Choosing N-representability conditions beyond P, Q and G: 8 electrons in 7 orbitals of uracil with its O1–C2 bond stretched to 2.85 Å

Uracil (C₄H₄N₂O₂, SMILES O=c1cc[nH]c(=O)[nH]1, with its heavy atoms numbered from the left), with its O1–C2 bond stretched from 1.21 to 2.85 Å. It lies in the xy plane. Bond lengths in Å: C2–N8 1.40. We keep 8 electrons in 7 localized RHF/6-31G orbitals, and freeze the other 50. Filled in the mean field: 1 = σ(C2–N8), 2 = p(O1), 3 = pz(O1), 4 = sp(C2). Empty: 5 = p′(O1), 6 = pz(C2), 7 = σ*(C2–N8).

H = Σ h_pq E_pq + ½ Σ (pq|rs)(E_pq E_rs − δ_qr E_ps), where E_pq = a_p†a_q + b_p†b_q, and a and b annihilate up and down electrons. Our bounds are for this finite model, defined by these rounded integrals, with h_pq = h_qp, (pq|rs) = (qp|rs) = (rs|pq) and all others zero. Repulsion integrals under 2 were replaced by their mean field. All energies are in millihartree.
h11 = −3180, h22 = −3486, h33 = −3486, h44 = −2788, h55 = −3501, h66 = −2340, h77 = −2136, h12 = −1, h14 = −134, h15 = 30, h17 = −150, h27 = −11, h36 = 17, h45 = −117, h47 = −60, h57 = 7
(11|11) = 777, (11|22) = 156, (11|33) = 156, (11|44) = 413, (11|55) = 172, (11|66) = 476, (11|77) = 683, (22|22) = 798, (22|33) = 719, (22|44) = 229, (22|55) = 708, (22|66) = 172, (22|77) = 167, (33|33) = 799, (33|44) = 229, (33|55) = 708, (33|66) = 172, (33|77) = 166, (44|44) = 631, (44|55) = 258, (44|66) = 496, (44|77) = 478, (55|55) = 775, (55|66) = 191, (55|77) = 185, (66|66) = 538, (66|77) = 516, (77|77) = 676
(14|14) = 17, (16|16) = 19, (17|17) = 162, (23|23) = 40, (25|25) = 39, (35|35) = 39, (45|45) = 27, (46|46) = 60, (47|47) = 39, (56|56) = 2, (57|57) = 2, (67|67) = 35
(11|12) = 2, (11|14) = 8, (11|15) = 12, (11|17) = −69, (11|27) = −2, (11|36) = 3, (11|45) = −49, (11|47) = 52, (11|57) = −8, (22|15) = −12, (22|17) = 13, (22|27) = 7, (22|36) = −9, (22|45) = 73, (22|47) = −5, (22|57) = 3, (33|15) = −12, (33|17) = 13, (33|27) = 6, (33|36) = −11, (33|45) = 73, (33|47) = −5, (33|57) = 3, (44|14) = 21, (44|17) = 93, (44|27) = −2, (44|36) = 3, (44|45) = −72, (44|47) = −7, (44|57) = 2, (55|14) = 2, (55|15) = −13, (55|17) = 18, (55|27) = 6, (55|36) = −9, (55|45) = 79, (55|47) = −5, (55|57) = 3, (66|14) = 14, (66|15) = 4, (66|17) = 71, (66|27) = −2, (66|36) = 3, (66|45) = −61, (66|47) = 8, (66|57) = 2, (77|14) = 9, (77|15) = 10, (77|17) = −7, (77|27) = −2, (77|36) = 3, (77|45) = −59, (77|47) = 32, (77|57) = −3
(14|15) = −3, (14|17) = 17, (14|45) = −4, (14|47) = 19, (14|57) = −4, (15|17) = −4, (15|45) = −2, (15|47) = −3, (16|46) = 16, (16|56) = −2, (16|67) = 18, (17|45) = −16, (17|47) = −10, (17|57) = 5, (24|25) = 6, (34|35) = 6, (36|45) = −2, (46|56) = −11, (46|67) = 21, (47|57) = −8, (56|67) = −3

How cheaply can we bound the energy E of the lowest singlet to within 2? The variational 2-RDM (two-electron reduced density matrix) lower bound, or bootstrap, is a semidefinite program. Its unknowns are the one- and two-body moments (expectation values), and it minimizes ⟨H⟩ under conditions that the true state meets. The moments that it finds, the minimizer, need not be those of any state. They can be taken real, and averaged over spin rotations and the changes of orbitals' signs that leave H unchanged. We start with the sum rules ⟨N⟩ = 8, ⟨E_pq N⟩ = 8⟨E_pq⟩ and ⟨S²⟩ = 0, and with ⟨O†O⟩ ≥ 0 for every O that removes two electrons (the P condition), adds two (Q) or moves one (G). At each step we try further conditions, going on to larger ones, up to a limit, if none gains much. We shortlist them by their results, and from that list keep the cheapest that meets the target, or else the cheapest that gains at least nine tenths as much as the best.

For orbital 1, say, α1 = a1†a1, β1 = b1†b1, α1′ = 1 − α1, n1 = E11, m1 = 2 − n1, S1 is its spin, and z1, s1 and d1 project on zero, single and double occupation. A configuration lists the number of electrons in each orbital. The upper bound comes from a truncated configuration-interaction (CI) trial state, here multireference CISD (up to two electrons moved from 2222000 or 2202200), at −15429.57. Its main configurations, with their weights rounded down, are 2222000 75.0%, 2202200 18.9%, 2022200 4.2%, 2220020 0.65%, 0222002 0.37%, 2211110 0.26%. We build several such states with the help of full CI, which is affordable here, and pick one with a small error. Full CI also guides the search, by showing how much is left to gain. Numbers are computed in floating point unless they are called proved. Proved bounds are rounded outwards. Unproved energies and gains can be off by 1 in their last digit, as we round them so that they add up. Working uses the printed numbers, an expectation value given without working uses the unrounded moments, and a 0 may be a small number rounded.

Step 1. P, Q and G give −15440.25, which leaves a gap of 10.68. We show a few of the moments, rounded, in units of 10⁻⁴. We mostly pick ones that differ a lot from the trial state's, or that a test below depends on.
moment | meaning | trial state | minimizer
d7 | σ*(C2–N8) doubly occupied | 54 | 78
m4 | holes in sp(C2) | 222 | 1853
z3 | pz(O1) empty | 1925 | 956
m2n5 | holes in p(O1) times electrons in p′(O1) | 1686 | 3786
m4n6 | holes in sp(C2) times electrons in pz(C2) | 374 | 1749
S4·S5 | spin correlation of sp(C2) and p′(O1) | −20 | −810
E54 | an electron from sp(C2) to p′(O1) | 144 | 1383
Against the trial state, the minimizer changes the terms of H that move no electrons by +26.7. Among the others, it saves most on moving an electron from sp(C2) to p′(O1) (−22.5).
With K = n5 + n6 + n7 electrons excited, ⟨K(K − 1)⟩/⟨K⟩ would be 1 for double excitations alone. It is 1.05 in the trial state and 1.28 in the minimizer, whose excitations come in larger bunches.

Erdahl's T2 condition is ⟨O†O + OO†⟩ ≥ 0 for any sum O of products of a creator followed by two annihilators. The three-body terms cancel. The negative eigenvalues of the whole T2 matrix, over spin orbitals, add up to −10877 in those units, with most weight on products of the orbitals 3†46 (5%), 5†46 (5%), 4†35 (5%) and 3†45 (3%).

To find the numbered tests, we scan thousands of simple inequalities at the minimizer, and pick a few that it breaks, favouring short ones with a large estimated gain. For contrast, we sometimes add one that it meets.

(1) X = n5 − m2 − m3, the electrons in p(O1), pz(O1) and p′(O1) less 4, takes integer values, so X² ≥ X.
⟨X⟩ = ⟨n5 − m2 − m3⟩ = 5658 − 1921 − 3075 = 662
⟨X²⟩ = ⟨m2 + m3 + n5 + 2 z2 + 2 z3 + 2 d5 + 2 m2m3 − 2 m2n5 − 2 m3n5⟩ = 1921 + 3075 + 5658 + 2(830) + 2(956) + 2(2285) + 2(1) − 2(3786) − 2(5435) = 356
⟨½X(X − 1)⟩ = ½(356) − ½(662) = −153, which is impossible. The trial state gives 8.

T1 is like T2, but for products of three annihilators.
(2) This tests the amplitude for moving an electron from sp(C2) to p′(O1) with the T1 operators u = a4b4a6, v = a4b5a6 and w = a5b5a6, writing (u,v) for ⟨u†v + vu†⟩.
(u,u) = ⟨α4β4α6 + α4′β4′α6′⟩ = ⟨½ n6 + z4 − ½ m4n6⟩ = ½(1219) + 257 − ½(1749) = −8, which is already impossible
(v,v) = ⟨α4β5α6 + α4′β5′α6′⟩ = ⟨½ m4 − ¼ m4n5 − ¼ m4n6 + ¼ n5n6 − ⅓ S4·S5 + ⅓ S4·S6 − ⅓ S5·S6⟩ = ½(1853) − ¼(2615) − ¼(1749) + ¼(1619) − ⅓(−810) + ⅓(145) − ⅓(−59) ≈ 578
(w,w) = ⟨α5β5α6 + α5′β5′α6′⟩ = ⟨1 − n5 − ½ n6 + d5 + ½ n5n6⟩ = 10000 − 5658 − ½(1219) + 2285 + ½(1619) = 6827
(u,v) = ⟨−b5†b4α4′ + b5†b4α6⟩ = ⟨−½ E54m4 + ⅓ E54n6 + ⅙ E64E56⟩ = −½(−468) + ⅓(304) + ⅙(−105) ≈ 318
(u,w) = ⟨a5†b5†b4a4⟩ = ⟨½ E54²⟩ = ½(−1656) = −828
(v,w) = ⟨−a5†a4 + a5†a4β5 + a5†a4α6⟩ = ⟨−½ E54 + ½ E54n5 + ⅙ E54n6 − ⅙ E64E56⟩ = −½(1383) + ½(−546) + ⅙(304) − ⅙(−105) ≈ −896
For O = 13u − 4v + w, (O,O) = 169(−8) + 16(578) + 6827 − 104(318) + 26(−828) − 8(−896) = −32709, which is impossible. The trial state gives 5803.

(3) An odd number of electrons in pz(C2) leaves a net spin. With Y = n6 − 1 and T = S6 − 2 S7, Y + 2Tz is odd, so its square is at least 1, and averaging over rotations gives 3Y² + 4T² ≥ 3.
⟨Y²⟩ = ⟨1 − n6 + 2 d6⟩ = 10000 − 1219 + 2(159) = 9099
⟨T²⟩ = ⟨¾ s6 + 3 s7 − 4 S6·S7⟩ = ¾(901) + 3(8) − 4(35) ≈ 560
⟨3Y² + 4T² − 3⟩ = 3(9099) + 4(560) − 30000 = −463, which is impossible. The trial state gives 41.

T2′ extends T2 by letting each of its two squares add its own single annihilators, on any of the same orbitals, to O. Braces limit O to some orbitals. Three sets in braces give the orbitals for each of O's three factors. Doublet or quartet limits O to that spin. We can ask that a few orbitals have a positive reduced density matrix, with only the electron numbers and spins that the other orbitals can complete. Its higher moments are new unknowns, shared with any other condition on those orbitals.
A condition's cost is its number of Lagrange multipliers: one for an equation or inequality, and r(r + 1)/2 for each spin block with r rows, which makes 3724 for P, Q and G. Its least eigenvalue is that of its matrix at the current minimizer, in the moments' units, with a row for each distinct product of operators. Its gain is the rise in the bound when we add it and solve again. A density matrix has a row for each allowed state. Higher moments are chosen to make the least eigenvalue as large as possible, even where kept conditions share them.
To search for good orbitals for a type of condition, we estimate the gains of many choices, solve with up to three of the most promising, and list the best. Other candidates may just take the orbitals of a numbered test. In all we solve with 20 conditions, and list 10.
condition | cost | least eigenvalue | gain
(3) alone | 1 | – | 0.26
(1) alone | 1 | – | 0.61
T2′ on {7}†{6}{7} | 22 | −44 | 0.30
(3) for every choice of orbitals | 42 | – | 0.31
density matrix of {1,4,7} | 105 | −2.9 | 2.41
density matrix of {2,3,5} | 105 | −1.4 | 0.63
(2) for every choice of orbitals | 210 | – | 3.07
quartet T2 on {1,4,6,7}†{1,5,6}{4,5,6} | 300 | −32 | 0.34
quartet T2 on {1,4,6,7} | 300 | −32 | 0.69
T2 on {1,6,7} | 423 | −47 | 0.49
We keep (2) for every choice of orbitals, and the gap falls to 7.61.

Step 2.
moment | meaning | trial state | minimizer
d7 | σ*(C2–N8) doubly occupied | 54 | 81
m2 | holes in p(O1) | 843 | 2043
S3·S6 | spin correlation of pz(O1) and pz(C2) | −18 | −517
S4·S7 | spin correlation of sp(C2) and σ*(C2–N8) | 0 | 23
E54 | an electron from sp(C2) to p′(O1) | 144 | 1170
⟨K(K − 1)⟩/⟨K⟩ is 1.28, against 1.05 in the trial state.

The negative eigenvalues of T1 add up to −1760, led by 157 (15%), 167 (12%), 346 (8%) and 456 (7%). Those of T2 add up to −10109, led by 3†46 (5%), 5†46 (4%), 3†17 (3%) and 5†36 (3%).

(4) The spin of sp(C2) can couple to σ*(C2–N8) only while that holds one electron, and S4·S7 is −¾ in a singlet and ¼ in a triplet. So S4·S7 ≤ ¼ s7.
⟨¼ s7 − S4·S7⟩ = ¼(7) − 23 = −21.25, which is impossible. The trial state gives 0.7.

(5) The spin of σ*(C2–N8) can't pair fully with p(O1), pz(O1) and p′(O1) at once. They have spin j ≤ 3/2, and its product with a spin ½ is at least −(j + 1)/2. So S7·(S2 + S3 + S5) ≥ −(5/4) s7.
⟨(5/4) s7 + S2·S7 + S3·S7 + S5·S7⟩ = (5/4)(7) + (−17) + (−18) + (−13) ≈ −39, which is impossible. The trial state gives 3.4.

We solve with 15 conditions, and list 9.
condition | cost | least eigenvalue | gain
(4) alone | 1 | – | 0.18
(5) alone | 1 | – | 0.25
T2 on {4,7} | 39 | −28 | 0.19
(4) for every choice of orbitals | 42 | – | 0.30
T1 on {1,6}{6,7}{1,4,6} | 101 | −45 | 0.90
density matrix of {1,4,7} | 105 | −3.0 | 2.07
doublet T1 on {1,6}{1,7}{1,3,4,6} | 210 | −47 | 0.83
quartet T2 on {1,2,4,7}†{1,4,7}{3,4,7} | 300 | −18 | 0.41
quartet T2 on {1,4,6,7} | 300 | −18 | 0.53
We keep the density matrix of {1,4,7}, and the gap falls to 5.54.

Step 3.
moment | meaning | trial state | minimizer
d7 | σ*(C2–N8) doubly occupied | 54 | 71
m2 | holes in p(O1) | 843 | 2031
m3n5 | holes in pz(O1) times electrons in p′(O1) | 7720 | 4910
S6·S7 | spin correlation of pz(C2) and σ*(C2–N8) | 0 | 10
E54 | an electron from sp(C2) to p′(O1) | 144 | 1071
⟨K(K − 1)⟩/⟨K⟩ is 1.24, against 1.05 in the trial state.

The negative eigenvalues of T1 add up to −1098, led by 157 (19%), 167 (13%), 236 (10%) and 456 (6%). Those of T2 add up to −7118, led by 3†46 (7%), 5†26 (4%), 5†46 (4%) and 4†23 (3%).

(6) The spin of pz(C2) can couple to σ*(C2–N8) only while that holds one electron. So S6·S7 ≤ ¼ s7.
⟨¼ s7 − S6·S7⟩ = ¼(8) − 10 = −8, which is impossible. The trial state gives 0.9.

We solve with 16 conditions, and list 7.
condition | cost | least eigenvalue | gain
density matrix of {6,7} | 15 | −4.1 | 0.05
T1 on {1,6}{6,7}{1,4,6} | 101 | −25 | 0.39
density matrix of {4,5,6} | 105 | −5.8 | 0.46
quartet T2 on {3,4,5,6} | 300 | −85 | 0.10
doublet T1 on {6,7}{4,5,7}{1,4,5,7} | 351 | −44 | 1.43
T1 on {6,7}{4,5,7}{1,4,5,7} | 396 | −44 | 1.66
T2′ on {4,5,6}†{4,5}{4,6} | 423 | −76 | 0.11
We keep T1 on {6,7}{4,5,7}{1,4,5,7}, and the gap falls to 3.88.

Step 4.
moment | meaning | trial state | minimizer
m2 | holes in p(O1) | 843 | 2061
z4 | sp(C2) empty | 93 | 163
m3n5 | holes in pz(O1) times electrons in p′(O1) | 7720 | 4845
m4n6 | holes in sp(C2) times electrons in pz(C2) | 374 | 683
E52² | a pair from p(O1) to p′(O1) | −3558 | −5564
Against the trial state, the minimizer changes the terms of H that move no electrons by +7.7. Among the others, it saves most on moving a pair from p(O1) to p′(O1) (−7.8), then an electron from sp(C2) to p′(O1) (−4.3).

The negative eigenvalues of T1 add up to −512, led by 466 (12%), 355 (10%), 346 (10%) and 167 (8%). Those of T2 add up to −4481, led by 3†46 (7%), 5†46 (6%), 5†26 (5%) and 5†36 (4%).

(7) An odd number of electrons in σ(C2–N8), sp(C2) and σ*(C2–N8) leaves a net spin. With Y = m1 + m4 − 2 n6 − n7 + 1 and T = S1 + S4 + S7, Y + 2Tz is odd, so 3Y² + 4T² ≥ 3.
⟨Y²⟩ = ⟨1 + 3 m1 + 3 m4 − n7 + 2 z1 + 2 z4 + 8 d6 + 2 d7 + 2 m1m4 − 4 m1n6 − 2 m1n7 − 4 m4n6 − 2 m4n7 + 4 n6n7⟩ = 10000 + 3(126) + 3(464) − 130 + 2(55) + 2(163) + 8(112) + 2(61) + 2(33) − 4(46) − 2(225) − 4(683) − 2(55) + 4(29) = 9800
⟨T²⟩ = ⟨¾ s1 + ¾ s4 + ¾ s7 + 2 S1·S4 + 2 S1·S7 + 2 S4·S7⟩ = ¾(16) + ¾(137) + ¾(7) + 2(−7) + 2(−3) + 2(0) = 100
⟨3Y² + 4T² − 3⟩ = 3(9800) + 4(100) − 30000 = −200, which is impossible. The trial state gives 139. Mixing in 200/339 ≈ 59% of the trial state would repair it, so alone it can close at most that much of the gap.

(8) W = S4·S5 − 3 S4·S6 vanishes unless sp(C2) has an unpaired electron. If only orbital 5 has one too, W ≥ −¾, and if only 6 has, W ≥ −¾. If both have, W is −½ in the quartet and ½ ± ½√13 in the doublets. So, rounding down, W ≥ −(11/8) s4.
⟨(11/8) s4 + S4·S5 − 3 S4·S6⟩ = (11/8)(137) + (−117) − 3(41) ≈ −52, which is impossible. The trial state gives 10.1.

We solve with 23 conditions, and list 12.
condition | cost | least eigenvalue | gain
(7) alone | 1 | – | 0.03
density matrix of {4,5,6} | 105 | −2.8 | 0.42
T2′ on {4,5}†{6}{4,5} | 115 | −30 | 0.12
quartet T2 on {1,3,4,5,6}†{3,6}{4,6} | 120 | −50 | 0.07
(8) for every choice of orbitals | 210 | – | 0.05
doublet T1 on {6,7}{4,5,7}{1,4,5,7} | 351 | 0 | 0.00
doublet T1 on {4,5}{3,5,6,7}{3,5,6,7} | 406 | −31 | 0.11
density matrices of {1,4,5}, {3,4,6}, {3,5,6} and {4,5,6} | 420 | −4.2 | 0.49
T1 on {1,4,5}{3,6,7}{3,6,7} | 423 | −31 | 0.16
T2 on {3,4,5}†{4,6}{3,5,6} | 681 | −56 | 0.18
T1 on {1,4,5,6,7} | 875 | −15 | 0.28
density matrix of {1,4,5,6} | 902 | −1.0 | 0.85
The last addition has cut the gain of doublet T1 on {6,7}{4,5,7}{1,4,5,7} from 1.43 to 0.00. We keep the density matrix of {1,4,5,6}, and the gap falls to 3.03.

Step 5.
moment | meaning | trial state | minimizer
m2 | holes in p(O1) | 843 | 2146
m3 | holes in pz(O1) | 3879 | 2477
S3·S6 | spin correlation of pz(O1) and pz(C2) | −18 | −67
E54 | an electron from sp(C2) to p′(O1) | 144 | 415
E52² | a pair from p(O1) to p′(O1) | −3558 | −5678

The negative eigenvalues of T1 add up to −316, led by 456 (12%), 356 (9%), 167 (7%) and 227 (7%). Those of T2 add up to −2732, led by 3†46 (5%), 5†27 (4%), 5†46 (4%) and 4†45 (3%).

(9) This tests the amplitude for moving an electron from pz(O1) to pz(C2) with the T2 operators u = b6†a3a6, v = b3†a3a6, w = b4†a3a4 and x = b4†a4a6.
(u,u) = ⟨α3α6β6′ + α3′α6′β6⟩ = ⟨½ n6 − d6 + ⅔ S3·S6⟩ = 4
(v,v) = ⟨α3β3′α6 + α3′β3α6′⟩ = ⟨½ m3 − z3 + ⅔ S3·S6⟩ = 14
(w,w) = ⟨α3α4β4′ + α3′α4′β4⟩ = ⟨½ m4 − z4 + ⅔ S3·S4⟩ = 33
(x,x) = ⟨α4β4′α6 + α4′β4α6′⟩ = ⟨½ m4 − z4 + ⅔ S4·S6⟩ = 62
(u,v) = ⟨b6†b3α3′ − b6†b3α6⟩ = ⟨−½ E63n6 + ½ E63m3⟩ = −24
(u,w) = ⟨−a4†b6†b4a6⟩ = ⟨⅔ S4·S6⟩ = 13
(u,x) = ⟨−a4†b6†b4a3⟩ = ⟨⅙ E63m4 − ⅓ E64E43⟩ = 5
(v,w) = ⟨−a6†b4†b3a4⟩ = ⟨⅙ E63m4 − ⅓ E64E43⟩ = 5
(v,x) = ⟨−a3†b4†b3a4⟩ = ⟨⅔ S3·S4⟩ = −16
(w,x) = ⟨a6†a3α4′ − a6†a3β4′⟩ = ⟨−⅙ E63m4 + ⅓ E64E43⟩ = −5
For O = 7u + 6v − 2w + x, (O,O) = 49(4) + 36(14) + 4(33) + 62 + 84(−24) − 28(13) + 14(5) − 24(5) + 12(−16) − 4(−5) = −1708, which is impossible. The trial state gives 94.

We solve with 29 conditions, and list 12. From a long list like this one we also drop some at random, but never the best of all.
condition | cost | least eigenvalue | gain
density matrix of {3,4,6} | 105 | −1.4 | 0.03
T2′ on {3,4,6}†{3}{5,6} | 231 | −18 | 0.01
quartet T2 on {2,3,4,6} | 300 | −20 | 0.01
density matrices of {1,4,5}, {3,4,6}, {3,5,6} and {4,5,6} | 420 | −1.6 | 0.03
doublet T1 on {4,6,7}{1,4,5,6}{1,4,5,7} | 741 | −3.6 | 0.11
T1 on {4,6,7}{1,4,5,6}{1,4,5,7} | 796 | −3.6 | 0.12
T1 on {1,4,5,6,7} | 875 | −4.2 | 0.13
density matrix of {3,4,5,6} | 902 | −1.1 | 0.15
T1 on {1,3,4,5,6,7} | 2695 | −18 | 0.25
T2′ on {2,3,4,5} | 2928 | −2.5 | 0.44
quartet T2 on {1,2,3,4,5,6,7}†{2,4,5,6,7}{3,4,5,6,7} | 5565 | −33 | 0.08
T2′ on {2,3,5,6}†{3,4,5}{2,5,6,7} | 6450 | −34 | 0.09
We keep T2′ on {2,3,4,5}, and the gap falls to 2.59.

Step 6.
moment | meaning | trial state | minimizer
m2 | holes in p(O1) | 843 | 2187
m1n7 | holes in σ(C2–N8) times electrons in σ*(C2–N8) | 194 | 219
m2n5 | holes in p(O1) times electrons in p′(O1) | 1686 | 4340
m2n7 | holes in p(O1) times electrons in σ*(C2–N8) | 0 | 150
E52² | a pair from p(O1) to p′(O1) | −3558 | −5705

The negative eigenvalues of T1 add up to −512, led by 127 (20%), 346 (16%), 356 (11%) and 167 (6%). Those of T2 add up to −2746, led by 3†17 (5%), 5†27 (4%), 6†36 (3%) and 5†36 (3%).

(10) This tests the spins and occupations of σ(C2–N8), p(O1) and σ*(C2–N8) with the T1 operators u = a1b2a7 and v = b1a2a7.
(u,u) = ⟨α1β2α7 + α1′β2′α7′⟩ = ⟨½ n7 + ¼ m1m2 − ¼ m1n7 − ¼ m2n7 − ⅓ S1·S2 + ⅓ S1·S7 − ⅓ S2·S7⟩ = ½(128) + ¼(74) − ¼(219) − ¼(150) − ⅓(−4) + ⅓(−3) − ⅓(1) = −9.75, which is already impossible
(v,v) = ⟨β1α2α7 + β1′α2′α7′⟩ = ⟨½ n7 + ¼ m1m2 − ¼ m1n7 − ¼ m2n7 − ⅓ S1·S2 − ⅓ S1·S7 + ⅓ S2·S7⟩ = ½(128) + ¼(74) − ¼(219) − ¼(150) − ⅓(−4) − ⅓(−3) + ⅓(1) ≈ −7.1, which is already impossible
(u,v) = ⟨−a1†b2†b1a2⟩ = ⟨⅔ S1·S2⟩ = ⅔(−4) ≈ −2.7
For O = u + v, (O,O) = −9.75 + (−7.1) + 2(−2.7) = −22.25, which is impossible. The trial state gives 13.8. So alone it can close at most 22.25/36.05 ≈ 62% of the gap.

We solve with 11 conditions, and list 9.
condition | cost | least eigenvalue | gain
(10) alone | 1 | – | 0.00
(10) with any coefficients | 3 | −12 | 0.00
T2 on {3,5,6} | 423 | −18 | 0.01
density matrices of {1,4,5,7} and {3,4,5,6} | 1804 | −1.0 | 0.48
quartet T2 on {3,5,7}†{1,3,4,5,6,7}{2,3,4,5,6,7} | 2016 | −16 | 0.06
T1 on {1,3,4,5,6,7} | 2695 | −16 | 0.23
all of T1 | 6958 | −30 | 0.27
T2 on {1,3,4,5,7} | 9150 | −20 | 0.09
quartet T2 | 10878 | −43 | 0.19
We keep the density matrices of {1,4,5,7} and {3,4,5,6}, and the gap falls to 2.11.

Step 7.
moment | meaning | trial state | minimizer
m2 | holes in p(O1) | 843 | 2163
m3 | holes in pz(O1) | 3879 | 2487
m3n5 | holes in pz(O1) times electrons in p′(O1) | 7720 | 4895
E52² | a pair from p(O1) to p′(O1) | −3558 | −5719
E71² | a pair from σ(C2–N8) to σ*(C2–N8) | −1325 | −1413
Against the trial state, the minimizer changes the terms of H that move no electrons by +2.88. Among the others, it saves most on moving a pair from p(O1) to p′(O1) (−8.43).

The negative eigenvalues of T1 add up to −92, led by 127 (21%), 157 (20%), 167 (13%) and 467 (9%). Those of T2 add up to −619, led by 7†27 (5%), 2†17 (5%), 7†57 (4%) and 2†27 (4%).

(11) An orbital that is empty or doubly occupied acts as a spin ½ (Anderson's pseudospin), which adding a pair flips. W = ¼[(n2 − 1)(n3 − 1) + (E23² + E32²)] is a product of the pseudospins of p(O1) and pz(O1). It is ¼ or −¾ if neither is singly occupied, and otherwise 0. So W ≤ ¼(1 − s3).
⟨¼(1 − s3) − W⟩ = ⟨¼ m2 + ½ z3 − ¼ m2m3 − ½ E32²⟩ = ¼(2163) + ½(1206) − ¼(0) − ½(2274) = 6.75, so it holds. The trial state gives 280.

We solve with 6 conditions, and list 5.
condition | cost | least eigenvalue | gain
density matrix of {2,3} | 15 | 0 | 0.00
density matrix of {1,2,5,7} | 902 | −0.26 | 0.02
all of T1 | 6958 | −11 | 0.05
T2 on {1,2,4,5,7} | 9150 | −12 | 0.01
T2 on {1,2,3,4,6,7}†{1,2,6,7}{1,2,3,4,5,6,7} | 34806 | −10 | 0.01
We keep all of T1, and the gap falls to 2.06.

Step 8.
moment | meaning | trial state | minimizer
m2 | holes in p(O1) | 843 | 2163
m3 | holes in pz(O1) | 3879 | 2482
m3n5 | holes in pz(O1) times electrons in p′(O1) | 7720 | 4880
E52² | a pair from p(O1) to p′(O1) | −3558 | −5728
E71² | a pair from σ(C2–N8) to σ*(C2–N8) | −1325 | −1413

The negative eigenvalues of T2 add up to −208, led by 2†27 (8%), 7†27 (7%), 2†12 (6%) and 2†17 (5%).

(12) Let F be the part of H on pz(O1) and σ*(C2–N8), with the mean field of electrons outside (2 in orbital 1, 2 in orbital 2, 2 in orbital 4), which makes h33 = −1318, h77 = 319 and h37 = 0.
Diagonalizing it for each number of electrons and spin that can occur there, and rounding down to eighths, shows that F is at least: (0, 0) 0, (1, ½) −1318, (2, 0) −1837, (2, 1) −833, (3, ½) −1186, (4, 0) 141.
With X = n3 + n7 − 2 and T = S3 + S7, it follows that F ≥ L = −1838 + 35 X + 477 X² + 103 T². This is a subsystem constraint.
As plain numbers, the minimizer has ⟨F⟩ = −1600.39, ⟨X⟩ = −0.2358, ⟨X²⟩ = 0.5111 and ⟨T²⟩ = 0.0066, so ⟨F − L⟩ = −1600.39 + 1838 − 35(−0.2358) − 477(0.5111) − 103(0.0066) ≈ 1.39, so it holds. The trial state gives 4.4.

condition | cost | least eigenvalue | gain
(12) alone | 1 | – | 0.00
T2′ on {1,4,5,6,7}†{4,5,6}{1,4,5,6,7} | 7705 | −0.26 | 0.10
quartet T2 | 10878 | −6.0 | 0.00
We keep T2′ on {1,4,5,6,7}†{4,5,6}{1,4,5,6,7}, and the gap falls to 1.96.

These eight additions cost 21008, and meet the target. Leaving out each addition in turn would lose 0.00, 0.00, 0.00, 0.11, 0.00, 0.21, 0.03 and 0.10. So all of T1, the costliest that the target can spare, could now be dropped, which would save 6958 and leave a gap of 1.99. For comparison, P, Q and G would leave 3.52 with all of T1 at a cost of 6958, or 2.92 with all of T2′ at a cost of 74781.

For the conditions that we kept, the Lagrange multipliers write H as a constant plus terms with nonnegative expectation values (a sum-of-squares certificate, too long to print). Rounding them and the trial state, checking in exact arithmetic and rounding the result outwards proves −15431.54 ≤ E ≤ −15429.57.
Evaluating the certificate in the trial state shows where the remaining gap is, rounded so as to add up: 0.16 in P, 0.40 in Q, 0.30 in G, 0.15 in the density matrix of {1,4,5,6}, 0.09 in T2′ on {2,3,4,5}, 0.70 in the density matrices of {1,4,5,7} and {3,4,5,6}, 0.07 in all of T1 and 0.09 in T2′ on {1,4,5,6,7}†{4,5,6}{1,4,5,6,7}. The other conditions have under 0.01 each. Full CI gives −15431.24, so 1.67 of the gap is the trial state's own error.